A one-dimensional mixture of two Bose gases and two Fermi gases with contact repulsion

Spinless particles fill an infinite line, with ħ = 1, total density 1 and pair potentials λc δ(x − x′). We bound the ground-state energy per particle, E, at λ = 0.05, 0.1, 1 and 2.

Species | Density | Mass | c with A | c with B | c with C | c with D
A (boson) | 0.1 | 1 | 4 | 2 | 4 | 1
B (boson) | 0.2 | 1 | 2 | 2 | 1 | 0
C (fermion) | 0.2 | 1 | 4 | 1 | – | 3
D (fermion) | 0.5 | 1 | 1 | 0 | 3 | –

Bounds on E and e(γ) are rounded outwards (lower ones down, upper ones up). Gaps come from the printed numbers.

A Lieb–Liniger gas of density n, inverse mass μ and coupling g has the energy density μn³e(γ)/2, with γ = g/(μn). Here e rises from γ at weak coupling to π²/3, and is enclosed from its integral equation, at the unrounded γ. The lowest state of any symmetry is bosonic, so this is a lower bound for any set of species that share μ and g. Split H into such pieces, where the μ's of those that hold a species add to at most its 1/mass, and the g's of those that hold a pair to at most its λc. The pieces' energies add to a lower bound. Like fermions never meet, so their coupling counts as ∞.

λ | Piece | n | μ | g | γ | e(γ) ≥ | Energy
0.05 | ABC | 0.5 | 0.074 | 0.05 | 1.35 | 0.80009 | 0.00370
0.05 | ACD | 0.8 | 0.014 | 0.05 | 4.46 | 1.6750 | 0.00600
0.05 | AB | 0.3 | 0.88 | 0.05 | 0.189 | 0.15673 | 0.00186
0.05 | AC | 0.3 | 0.0315 | 0.05 | 5.29 | 1.8155 | 0.00077
0.05 | CD | 0.7 | 0.021 | 0.1 | 6.80 | 2.0197 | 0.00727
0.05 | C | 0.2 | 0.8595 | ∞ | ∞ | 3.2898 | 0.01131
0.05 | D | 0.5 | 0.965 | ∞ | ∞ | 3.2898 | 0.19842
So E ≥ 0.2293. Unused coupling: AC 0.05.
0.1 | ABC | 0.5 | 0.15 | 0.1 | 1.33 | 0.79234 | 0.00743
0.1 | ACD | 0.8 | 0.027 | 0.1 | 4.63 | 1.7051 | 0.01179
0.1 | AB | 0.3 | 0.77 | 0.1 | 0.433 | 0.32404 | 0.00337
0.1 | AC | 0.3 | 0.053 | 0.1 | 6.29 | 1.9567 | 0.00140
0.1 | CD | 0.7 | 0.041 | 0.2 | 6.97 | 2.0388 | 0.01434
0.1 | C | 0.2 | 0.729 | ∞ | ∞ | 3.2898 | 0.00959
0.1 | D | 0.5 | 0.932 | ∞ | ∞ | 3.2898 | 0.19163
So E ≥ 0.2395. Unused coupling: AC 0.1.
1 | ABC | 0.5 | 0.43 | 1 | 4.65 | 1.7090 | 0.04593
1 | ACD | 0.8 | 0.24 | 1 | 5.21 | 1.8025 | 0.11075
1 | AB | 0.3 | 0.33 | 0.81 | 8.18 | 2.1634 | 0.00964
1 | CD | 0.7 | 0.33 | 2 | 8.66 | 2.2060 | 0.12485
1 | B | 0.2 | 0.24 | 0.19 | 3.96 | 1.5758 | 0.00151
1 | D | 0.5 | 0.43 | ∞ | ∞ | 3.2898 | 0.08841
So E ≥ 0.381. Unused coupling: AA 1.19, AB 0.19, AC 2.
2 | ABC | 0.5 | 0.22 | 2 | 18.2 | 2.676 | 0.0368
2 | ACD | 0.8 | 0.34 | 2 | 7.35 | 2.081 | 0.1811
2 | AB | 0.3 | 0.44 | 1.6 | 12.1 | 2.441 | 0.0145
2 | CD | 0.7 | 0.44 | 4 | 13.0 | 2.485 | 0.1875
2 | B | 0.2 | 0.34 | 0.4 | 5.88 | 1.902 | 0.0026
2 | D | 0.5 | 0.22 | ∞ | ∞ | 3.289 | 0.0452
So E ≥ 0.467. Unused coupling: AA 2.4, AB 0.4, AC 4.

From above, a group of species shares one Lieb–Liniger wavefunction, with μ averaged over its particles and g over its pairs. Groups that overlap are independent, and add the mean field λc n n′ for each two of their species. Separate domains divide the line; n is then the density inside one, and its energy is weighted by its share.

λ | Group | Domain (share) | n | μ | g | γ | e(γ) ≤ | Energy
0.05 | AB | 1 (1) | 0.3 | 1 | 1/9 | 0.370 | 0.2836 | 0.00383
0.05 | C | 1 (1) | 0.2 | 1 | ∞ | ∞ | 3.290 | 0.01316
0.05 | D | 1 (1) | 0.5 | 1 | ∞ | ∞ | 3.290 | 0.20563
Mean field adds 0.02350, so E ≤ 0.2462.
0.1 | AB | 1 (1) | 0.3 | 1 | 2/9 | 0.741 | 0.50520 | 0.00682
0.1 | C | 1 (1) | 0.2 | 1 | ∞ | ∞ | 3.2899 | 0.01316
0.1 | D | 1 (1) | 0.5 | 1 | ∞ | ∞ | 3.2899 | 0.20562
Mean field adds 0.04700, so E ≤ 0.2726.
1 | AB | 1 (0.73) | 30/73 | 1 | 20/9 | 5.41 | 1.834 | 0.0465
1 | D | 1 (0.73) | 50/73 | 1 | ∞ | ∞ | 3.290 | 0.3859
1 | C | 2 (0.27) | 20/27 | 1 | ∞ | ∞ | 3.290 | 0.1805
Mean field adds 0.0685, so E ≤ 0.682.
2 | AB | 1 (0.73) | 30/73 | 1 | 40/9 | 10.8 | 2.366 | 0.0599
2 | D | 1 (0.73) | 50/73 | 1 | ∞ | ∞ | 3.290 | 0.3859
2 | C | 2 (0.27) | 20/27 | 1 | ∞ | ∞ | 3.290 | 0.1805
Mean field adds 0.1370, so E ≤ 0.764.

Method | λ = 0.05 | λ = 0.1 | λ = 1 | λ = 2
E ≥, pieces of one species (0.04 s per λ) | 0.2207 | 0.2221 | 0.229 | 0.231
E ≥, pieces of up to two species (0.09 s) | 0.2270 | 0.2350 | 0.344 | 0.423
E ≥, pieces of up to three species (0.1 s) | 0.2293 | 0.2395 | 0.381 | 0.467
E ≥, pieces of up to four species (0.1 s) | 0.2293 | 0.2395 | 0.381 | 0.467
E ≤, all independent | 0.2463 | 0.2732 | 0.740 | 1.252
E ≤, one group | 1.6450 | 1.6450 | 1.645 | 1.645
E ≤, all apart | 0.7297 | 0.7961 | 1.195 | 1.345
E ≤, best grouping | 0.2462 | 0.2726 | 0.682 | 0.764
best gap/upper bound | 6.9% | 12% | 44% | 39%